Delsarte–Yudin and Cohn–Woo three-point bounds for 31 particles on the sphere S¹³ with the Riesz repulsion 1/r⁴

N = 31 classical particles lie on the unit sphere in ℝ¹⁴, and r is the chord between two. The energy E sums 1/r⁴ over all 465 pairs, and E₀ is its minimum.

Bounds are rounded outwards (lower ones down, upper ones up). The percentages that pairs and triples leave or close come from the printed bounds.

With t = x·y = 1 − r²/2, a pair has f(t) = 1/(2 − 2t)². The zonal polynomials of S¹³ are P₁ = t, P₂ = (14t² − 1)/13, P₃ = (16t³ − 3t)/13, P₄ = (96t⁴ − 32t² + 1)/65, … By the addition theorem, each structure factor S_k = 1 + (2/31) Σ_pairs P_k(t) is a sum of squares. For h = Σ c_k P_k,
E = 480.5 c₀ − 15.5 h(1) + Σ_pairs (f − h) + 15.5 Σ_(k≥1) c_k S_k,
so E₀ ≥ 480.5 c₀ − 15.5 h(1) if h ≤ f and c₁, c₂, … ≥ 0.

Where should h touch f? The uniform moments are ⟨t^j⟩ = 0, 1/14, 0, 3/224, … If S₁ to S_m vanished, a particle's 30 partners would have Σ t^j = 31⟨t^j⟩ − 1 = −1, 17/14, −1, −131/224, … up to j = m. Rule m, the Gauss or Radau quadrature for these sums, puts w partners at each root t of a polynomial. As f's derivatives are nonnegative, its Hermite interpolant there is an h ≤ f. Each has c_k ≥ 0, and proves E₀ ≥ 15.5 Σ w f. The last column is the rule's own 1 + Σ w P_(m+1)(t), which no real configuration can make negative. All entries are calculated from the unrounded t and w.
m | polynomial | t (w) | f(t) | lower bound | S_(m+1)
1 | 30t + 1 | −1/30 (30) | 0.2341 | 108.87 | −1.3
2 | (t + 1)(406t − 3) | −1 (1.21), 0.007 (28.79) | 0.06250, 0.2537 | 114.39 | −0.26
3 | 224t² + 182t − 3 | −0.829 (1.76), 0.016 (28.24) | 0.07476, 0.2583 | 115.101 | 2.1
At m = 4, the rule has a root outside (−1, 1). Rule 3 has S₅ = 0.58, S₆ = 1.2, S₇ = 0.81, S₈ = 1.1, S₉ = 0.97, and nothing negative up to k = 16, so by duality those degrees add nothing.

For an explicit h of degree 3, round the nodes to −0.8, −0.8, 0, 0 (doubled where h is tangent). Calculated unrounded and shown to 5 decimals, f's divided differences are
order 0: 0.07716, 0.07716, 0.25, 0.25
order 1: 0.08573, 0.21605, 0.5
order 2: 0.16289, 0.35494
order 3: 0.24005
h = 0.07716 + 0.08573(t + 0.8) + 0.16289(t + 0.8)² + 0.24005(t + 0.8)²t
= 0.25 + 0.5t + 0.54698t² + 0.24005t³
= 0.28907 + 0.54501 P₁ + 0.50791 P₂ + 0.19504 P₃.
Here f − h = (t + 0.8)²t² f⁽⁴⁾(ξ)/24 ≥ 0, h(1) = 1.537 and E₀ ≥ 115.07.

Could real particles follow rule 3? Call its shells A, B. The polynomials ℓ_a = Σ ℓ_ak P_k that are 1 on shell a and 0 on the others are 0.0191 − 1.1837 P₁, 0.9809 + 1.1837 P₁. Sums of their products would be uniform averages, so a pair in shell c, at t, would carry 31 Σ ℓ_ak ℓ_bk P_k(t)/n_k − ℓ_a(1)δ_bc − ℓ_b(1)δ_ac triangles with the other sides a and b, where n_k = 1, 14 counts harmonics. The table uses the unrounded t and ℓ.
ab on c | Gram determinant | count
AA on A | −2.198 | −0.23
AB on A | −0.351 | 0.988
BB on A | 0.312 | 27.254
AA on B | −0.351 | 0.061
AB on B | 0.312 | 1.696
BB on B | 0.999 | 25.546
The count is negative for AA on A. The count is positive, although a negative determinant forbids the triangle, for AB on A and AA on B. About one particle, each of its B partners would see others at azimuthal cosines −0.829 (×1.696), 0.016 (×25.546), so (from the unrounded values) their structure factors on S¹² would start 0, 0, 0.04, 2.08, 0.61, 1.13.

For three distinct particles x, y, z let u = x·y, v = x·z, p = y·z − uv and q = (1 − u²)(1 − v²). The zonal polynomials of the azimuths about x become Q₀ = 1, Q₁ = p, Q₂ = (13p² − q)/12, Q₃ = (5p³ − pq)/4, Q₄ = (85p⁴ − 30p²q + q²)/56, Q₅ = (323p⁵ − 170p³q + 15pq²)/168, … Averaged over triples, M_k[i, j] = 29⟨u^i v^j Q_k⟩ + ⟨u^(i+j) (1 − u²)^k⟩ is positive semidefinite, by the same addition theorem, and the Gram determinant requires q ≥ p². A semidefinite program adds this up to total degree D, and interval arithmetic verifies its bound.
D | moments | nearest shells t (w) with w > 0.06, uncertified | lower bound | seconds
6 | 22 | −1 (0.4), −0.75 (1.4), 0.01 (28), 0.27 (0.2) | 115.295 | 0.2
8 | 40 | −1 (0.1), −0.88 (1.2), −0.24 (2.1), 0.03 (26.5), 0.43 (0.1) | 115.660 | 0.6
10 | 66 | −1 (0.6), −0.78 (0.7), −0.43 (0.3), −0.03 (18.5), 0.09 (9.9) | 115.762 | 0.95
12 | 101 | …, −0.92 (0.2), −0.69 (0.6), −0.18 (1.7), −0.004 (22.7), 0.14 (4.2) | 115.827 | 3.1
14 | 146 | …, −0.71 (0.8), −0.32 (0.2), −0.05 (11.3), 0.04 (15.7), 0.2 (1.4) | 115.840 | 9.7
16 | 203 | …, −0.7 (0.8), −0.09 (4.3), 0.01 (21.2), 0.13 (2.2), 0.22 (0.8) | 115.841 | 40

The best of 1000 numerical descents has, numerically, 2 kinds of site (26 + 5). Its pairs lie at t = −1 (×13), −0.809 (×5), −1/12 (×156), 0 (×130), 1/12 (×156), 0.309 (×5), where f = 0.06250, 0.07639, 0.2130, 0.2500, 0.2975, 0.5236 (at the unrounded t). Its verified energy gives 115.841 ≤ E₀ ≤ 115.957. Random positions average 155.00, so the correlation energy (the amount that the upper bound saves) is 39.04. Pairs alone leave 2.2% of the correlation energy. Triples close 22.7% of that at D = 6, 65.3% at D = 8, 77.2% at D = 10, 84.8% at D = 12, 86.3% at D = 14 and 86.4% at D = 16, leaving 0.30%.

At D = 8 the gain over pairs (uncertified) falls to 47% without M₀, 31% without M₁ and 70% without M₂. It stays above 95% without any one of q ≥ p², M₃ and M₄. At D = 16, S₁ to S₅ are 0, 0.0053, 0.033, 2.2, 0.27 in the relaxed optimum (where 0 means under 10⁻⁴) and 0, 0.0066, 0, 2.3, 0.093 in the trial. On the trial, the certificate's slack comes from M₂ (67%), penalized triangles (26%) and smaller terms (7%). No pair's slack can exceed the gap, so interval bounds on it show that a ground state has every r ≥ 0.59.